A two-dimensional donor with mass ratio 0.25: a moment bootstrap for the energy, and which identities to add

An electron moves in the xz plane at distance r from a charge 1 fixed at the origin, and at distance ρ from the z axis. Its mass is 0.25 along z and 1 across, so throughout, the z terms of ∇² and of products of gradients are divided by 0.25. E is the ground-state energy. In the crystal's effective atomic units
  H = −∇²/2 + V, with V = −1/r.
A large variational calculation gives E ≈ −0.95405 (computed), and the continuum starts at 0. The task is to prove a lower bound without a basis set.

The configurations are 0 ≤ ρ ≤ r. The lowest state is unique and has no nodes, so it is a function of r and ρ². With Δ = ∇², off the axis,
  |∇r|² = 4 − 3ρ²/r², |∇ρ|² = 1, ∇r·∇ρ = ρ/r, Δr = 1/r + 3ρ²/r³, Δρ = 0.

Let ψ be the lowest state, ⟨X⟩ the mean of X with weight |ψ|², and g = ∇ ln ψ. For any function f, ⟨f(H − E)⟩ = 0, which after integrating by parts reads
  ⟨f|g|²/2 + f(V − E) − Δf/4⟩ = 0.
For any vector field Y, integrating by parts gives
  ⟨Y·g + div Y/2⟩ = 0,
where div(h∇v) = ∇h·∇v + hΔv. Here Y and ∇f must stay bounded near the charges, have no jumps, and grow at most like a power, so that no boundary term is left. The bootstrap keeps a few of these identities, forgets that they come from a wave function, and allows any probability distribution of the configuration and of g that satisfies them. The bound is the lowest energy of any allowed distribution. An identity that this distribution already satisfies can't improve it alone. One that it violates may not either, if other distributions tie with it. To prove a bound, add the identities with multipliers, so that f and Y become sums, and κ multiplies the virial theorem, ⟨|g|²/2 − V′/2⟩ = 0, where V′ is the derivative of V with respect to a dilation, which multiplies each term by its degree in length. Completing the square in g gives
  ⟨f(V − E) − κV′/2 − Δf/4 + div Y/2 − |Y|²/(2(f + κ))⟩ ≤ 0, provided that f ≥ 0 and f + κ ≥ 0.
So if the function in these brackets is nowhere negative with E₀ in place of E, then (E − E₀)⟨f⟩ ≥ 0, and E ≥ E₀. “Proved” means that this was verified rigorously for all configurations by Bernstein subdivision. Proved bounds are rounded down, and the gaps and their percentages come from the bounds and E as printed. Limits are for ε → 0⁺, and a vanishing probability can still add to a mean that is large there. The distributions are rounded, so they meet even the kept identities only to within about 3% of their terms.

Each round scans a list of 17 simple identities for single additions, taking each f with its matching Y. It also looks for groups, by adding all the identities up to some degree and, if they gain, dropping the least useful in turn. It sets aside additions that gain too little, are numerically doubtful, or would bring more than 6 new identities or 17 in all. Of the rest it keeps the one with the largest estimate of ln(old gap/new gap)/(n + 1), even if another has a better bound. Here n is the number of identities added, and the gap is to the computed E. Any other additions shown are picked afterwards, and only if their bounds are worse and don't nearly tie. The tests on the distributions also come afterwards, and play no part in the choice.

Start with (1) and (2):
  (1) f = 1: ⟨|g|²⟩/2 − ⟨1/r⟩ − E = 0.
  (2) Y = ∇r: ⟨∇r·g⟩ + ⟨1/r⟩/2 + 3⟨ρ²/r³⟩/2 = 0.
With f = 1 and Y = 2∇r, E ≥ −8 is proved, which leaves a gap of 7.0 to the computed E.
The allowed distribution with the lowest energy is about this one (computed), which no wave function has:
  probability 1 at r = 1, ρ = 0 (along the axis), with g = −2∇r
  probability 15ε at r = ε, ρ = 0 (at the origin, along the axis), with g = −2∇r

Round 1. Some of the candidate identities, tested on this distribution with E = −8:
  (3) f = ρ²: ⟨ρ²|g|²⟩/2 − 1/2 − ⟨ρ²/r⟩ − E⟨ρ²⟩ = 0.
    Here the left side is 0 − 0.500 + 0 + 0 ≈ −0.500.
  (4) The virial theorem, from ⟨[H, G]⟩ = 0 for the generator G of dilations: ⟨|g|²⟩/2 − ⟨1/r⟩/2 = 0.
    Here the left side is 8.00 − 8.00 ≈ 0.00.
  (5) Y = ρ∇ρ: ⟨ρ∇ρ·g⟩ + 1/2 = 0.
    Here the left side is 0 + 0.500 ≈ 0.500.
  (6) Y = ρ²∇r: ⟨ρ²∇r·g⟩ + 3⟨ρ²/r⟩/2 + 3⟨ρ⁴/r³⟩/2 = 0.
    Here the left side is 0 + 0 + 0 ≈ 0.00.
  (7) f = r²: ⟨r²|g|²⟩/2 − 5/2 − ⟨r⟩ − E⟨r²⟩ = 0.
    Here the left side is 8.00 − 2.50 − 1.00 + 8.00 ≈ 12.50.
  (8) Y = r²∇r: ⟨r²∇r·g⟩ + 9⟨r⟩/2 − 3⟨ρ²/r⟩/2 = 0.
    Here the left side is −8.00 + 4.50 + 0 ≈ −3.50.
  (9) f = r: ⟨r|g|²⟩/2 − ⟨1/r⟩/4 − 3⟨ρ²/r³⟩/4 − 1 − E⟨r⟩ = 0.
    Here the left side is 8.00 − 4.00 + 0 − 1.00 + 8.00 ≈ 11.00.
  (10) Y = r∇r: ⟨r∇r·g⟩ + 5/2 = 0.
    Here the left side is −8.00 + 2.50 ≈ −5.50.
Adding identities to those kept so far would give (computed):
  (4): no gain (meaning under about 1% of what is left to gain)
  (3) and (5): E ≥ −5.2
  (3) and (6): no gain
  (7) and (8): no gain
  (9) and (10): no gain
Keep (3) and (5). Leaving one of them out would give, for example (computed):
  (3) alone: no gain
With f = 1 + 6ρ² and Y = 2∇r + 12ρ∇ρ, E ≥ −5.3 is proved, which leaves a gap of 4.3.
The allowed distribution with the lowest energy is about this one (computed), which no wave function has:
  probability 1 at r = 0.81, ρ = 0.21 (at 15° to the axis), with g = −1.58∇r − 1.99∇ρ
  probability 12ε at r = ε, ρ = 0 (at the origin, along the axis), with g = −2∇r

Round 2. Some of the candidate identities, tested on this distribution with E = −5.3:
  (6) as above.
    Here the left side is −0.287 + 0.082 + 0.005 ≈ −0.200.
  (4) as above.
    Here the left side is 7.54 − 6.62 ≈ 0.92.
  (7) as above.
    Here the left side is 4.94 − 2.50 − 0.81 + 3.48 ≈ 5.11.
  (8) as above.
    Here the left side is −4.28 + 3.65 − 0.08 ≈ −0.71.
Adding identities to those kept so far would give (computed):
  (6): E ≥ −4.6
  (4): E ≥ −5.0
  (7) and (8): E ≥ −4.9
Keep (6). With f = 1 + 6ρ² and Y = (2 − 5ρ²)∇r + 13ρ∇ρ, E ≥ −4.7 is proved, which leaves a gap of 3.7.
One more round was tried, but did not end in a better proved bound.

With 5 identities, the gap is 53% of the first one.